Temple and Schur bounds for Cr₅ as a trigonal bipyramid without equatorial bonds

All 5 sites are Cr³⁺ (s = 3/2). H = Σ J Sᵢ·Sⱼ over 6 bonds (model values, cm⁻¹):
J = 20 on 3–4
J = 16 on 1–4, 1–5, 2–4, 2–5, 3–5
Bound E(S), the lowest energy of total spin S, and find the ground state's spin.

Bounds are rounded outwards (lower ones down, upper ones up), and the squared elements w and the terms of Schur's sum are rounded up. Errors and differences come from the printed numbers.

With S(…) summing spins, H is H₀ = 16 S(1,2,3)·S(4,5) plus V = 4 S₃·S₄. If S(1,3), S(1,2,3) and S(4,5) have spins a, b and c, H₀ has Kambe's levels ε = −8 b(b+1) − 8 c(c+1) + 8 S(S+1). Also 4 S₃·S₄ ≥ −4×(3/2)×(3/2 + 1) = −15.

By Weyl, a sector's nth level is at least its nth ε − 15; ρ is this bound for n = 2. Its first Kambe state has ⟨H⟩ = η ≥ E, where each bond of V adds J × projection factors × the dot product of the groups it joins. V's squared elements w to other states follow from 6j symbols, and only nonzero ones are listed. Temple gives E ≥ η − Σw/(ρ − η) if η < ρ. The Schur complement gives E ≥ L if L < ρ and Σ w/(ε − 15 − L) ≤ η − L.

S = 3/2, 34 multiplets: (a, b, c) = (3, 9/2, 3) at ε = −264, (2, 7/2, 3) at −192, (3, 7/2, 3) at −192, (2, 7/2, 2) at −144, …
  η = −264 + 4×(1/3)×(1/2)×(−33/2) = −275, and ρ = −207.
  To (2, 7/2, 3) at −192: w = 4²×15/64 = 3.75
  To (3, 7/2, 3) at −192: w = 4²×5/64 = 1.25
  To (2, 7/2, 2) at −144: w = 4²×45/64 = 11.25
  To (3, 7/2, 2) at −144: w = 4²×15/64 = 3.75
  Temple: E ≥ −275 − 20/68 ≥ −275.295.
  Schur: L = −275.203 works, as 3.75/68.203 + 1.25/68.203 + 11.25/116.203 + 3.75/116.203 ≤ 0.055 + 0.0184 + 0.0969 + 0.0323 = 0.2026 ≤ 0.203.

S = 5/2, 36 multiplets: (a, b, c) = (3, 9/2, 3) at ε = −224, (3, 9/2, 2) at −176, (2, 7/2, 3) at −152, (3, 7/2, 3) at −152, …
  η = −224 + 4×(1/3)×(1/2)×(−14) = −700/3, between −233.33334 and −233.33333, and ρ = −191.
  To (3, 9/2, 2) at −176: w = 4²×55/144 < 6.1112
  To (2, 7/2, 3) at −152: w = 4²×55/96 < 9.1667
  To (3, 7/2, 3) at −152: w = 4²×55/288 < 3.0556
  To (2, 7/2, 2) at −104: w = 4²×55/96 < 9.1667
  To (3, 7/2, 2) at −104: w = 4²×55/288 < 3.0556
  Temple: E ≥ −233.33334 − 30.5558/42.33333 ≥ −234.056.
  Schur: L = −233.766 works, as 6.1112/42.766 + 9.1667/66.766 + 3.0556/66.766 + 9.1667/114.766 + 3.0556/114.766 ≤ 0.1429 + 0.1373 + 0.04577 + 0.07988 + 0.02663 = 0.43248 ≤ 0.43266.

Diagonalization certifies −275.181083 ≤ E(3/2) ≤ −275.181082. Errors from that upper end, relative to η − E ≈ −275 + 275.181082 = 0.181082, with Schur and Ritz keeping the lowest Kambe states exactly:
  Weyl: ≥ −279 (2109%)
  Temple: ≥ −275.295 (63%)
  1 state: ≥ −275.203 (12%), ≤ −275 (100%)
  3 states: ≥ −275.192 (6.0%), ≤ −275.064 (65%)
  5 states: ≥ −275.181124 (0.023%), ≤ −275.18060 (0.27%)
  12 states: ≥ −275.181116 (0.019%), ≤ −275.18066 (0.23%)
  18 states: ≥ −275.181083 (<0.01%), ≤ −275.181081 (<0.01%)
Second-order perturbation theory, −275 − 3.75/72 − 1.25/72 − 11.25/120 − 3.75/120 ≈ −275.194, is too low by 7.1% of η − E.

For other spins Weyl gives E(1/2) ≥ −231 from (2, 7/2, 3), E(7/2) ≥ −183 from (3, 9/2, 3), E(9/2) ≥ −111 from (3, 9/2, 3), and no less for the rest. So S = 3/2 is lowest, by between −233.766 + 275.181082 = 41.415082 and −233.33333 + 275.181083 = 41.847753 cm⁻¹.